An electron in a layer with a magnetic field: hypervirial bounds

In effective atomic units, H = −½ d²/dz² + 18z² acts in the 1D continuum region 0 < z < 1, with ψ = 0 on both walls. A magnetic field B = 6 lies in the plane of the walls, and the momentum along them centres its parabola at z = 0. Use moments of the density to locate E, the second level, and its force on the wall at z = R = 1, meaning −∂E/∂R at fixed potential.

Bounds, including intermediate ones, are rounded outwards (lower ones down, upper ones up). Gaps come from the printed numbers.

With z = x and e = 2E, u = ψ obeys −u″ + Qu = eu, where Q = 36x². Let ∫u² dx = 1 and w = u′(1)². For g(0) = 0, the commutator with g∂ + ∂g gives ⟨Dg⟩ = g(1)w, where Dg = ½g‴ + 2(e − Q)g′ − Q′g. So
  g = x: w = 2e − 144⟨x²⟩
  g = x²: w = 4e⟨x⟩ − 216⟨x³⟩
  g = x³: w = 6e⟨x²⟩ + 3 − 288⟨x⁴⟩
  g = x⁴: w = 8e⟨x³⟩ + 12⟨x⟩ − 360⟨x⁵⟩
  g = x⁵: w = 10e⟨x⁴⟩ + 30⟨x²⟩ − 432⟨x⁶⟩
  g = x⁶: w = 12e⟨x⁵⟩ + 60⟨x³⟩ − 504⟨x⁷⟩
  g = x⁷: w = 14e⟨x⁶⟩ + 105⟨x⁴⟩ − 576⟨x⁸⟩
  g = x⁸: w = 16e⟨x⁷⟩ + 168⟨x⁵⟩ − 648⟨x⁹⟩
If Dg > 0 inside and g(1) ≤ 0, the two sides have opposite signs, so no level has that e. Dg is linear in e, so checking two energies excludes all between. The windows below are placed knowing the levels, from local-energy bounds.

g = −2x − 79x² + 318x³ + 220x⁴ − 2394x⁵ + 3937x⁶ − 2677x⁷ + 677x⁸ has g(1) = 0 and
  Dg = e(−4 − 316x + 1908x² + 1760x³ − 23940x⁴ + 47244x⁵ − 37478x⁶ + 10832x⁷) + 954 + 2640x − 71532x² + 253284x³ − 372669x⁴ + 34536x⁵ + 1034208x⁶ − 1984248x⁷ + 1541952x⁸ − 438696x⁹.
At e = 24 that is 858 − 4944x − 25740x² + 295524x³ − 947229x⁴ + 1168392x⁵ + 134736x⁶ − 1724280x⁷ + 1541952x⁸ − 438696x⁹, which stays above 2 on 0 < x < 1, coming closest near x = 0.48.
At e = 35 that is 814 − 8420x − 4752x² + 314884x³ − 1210569x⁴ + 1688076x⁵ − 277522x⁶ − 1605128x⁷ + 1541952x⁸ − 438696x⁹, which stays above 2 on 0 < x < 1, coming closest near x = 0.71.
This excludes 24 ≤ e ≤ 35.

g = x − 16x² − 18x³ + 464x⁴ − 1409x⁵ + 1843x⁶ − 1138x⁷ + 273x⁸ has g(1) = 0 and
  Dg = e(2 − 64x − 108x² + 3712x³ − 14090x⁴ + 22116x⁵ − 15932x⁶ + 4368x⁷) − 54 + 5568x − 42414x² + 114036x³ − 114306x⁴ − 121176x⁵ + 608688x⁶ − 928872x⁷ + 655488x⁸ − 176904x⁹.
At e = 37 that is 20 + 3200x − 46410x² + 251380x³ − 635636x⁴ + 697116x⁵ + 19204x⁶ − 767256x⁷ + 655488x⁸ − 176904x⁹, which stays above 4.2 on 0 < x < 1, coming closest near x = 0.61.
At e = 39 that is 24 + 3072x − 46626x² + 258804x³ − 663816x⁴ + 741348x⁵ − 12660x⁶ − 758520x⁷ + 655488x⁸ − 176904x⁹, which stays above 1.1 on 0 < x < 1, coming closest near x = 0.63.
This excludes 37 ≤ e ≤ 39.

Local-energy bounds show that the second level is the only one between e = 39 and 76, with the next Δ ≈ 49.6 higher. For each degree of g, linear programs extend chains of excluded windows inwards from those two values until the steps become small, each aimed part of the way to the known level and checked exactly. On what is left, any g with g(1) = 1 puts w between the extremes of Dg.
degree | new windows | e ≥ | e ≤ | gap/Δ | w ≥ | w ≤ | seconds
4 | 0 | 39 | 76 | 0.75 | – | – | 0.04
6 | 0 | 39 | 76 | 0.75 | – | – | 0.06
8 | 2 | 42 | 76 | 0.69 | – | – | 0.09
10 | 3 | 49 | 76 | 0.54 | – | – | 0.1
12 | 17 | 50.8 | 52.0 | 0.024 | 53.9 | 56.2 | 0.5
14 | 11 | 51.22 | 51.37 | 0.0030 | 54.72 | 55.00 | 0.5
16 | 12 | 51.281 | 51.298 | 3.4e-4 | 54.832 | 54.863 | 0.7
The best of these give 25.6405 ≤ E ≤ 25.6490, and the force w/(2R³) = w/2 lies between 27.416 and 27.432.

The eigenfunction has e ≈ 51.29, ⟨x⟩ ≈ 0.5147 and ⟨x²⟩ ≈ 0.3315 (uncertified), so the first relation reads w ≈ 102.58 − 47.74 ≈ 54.8.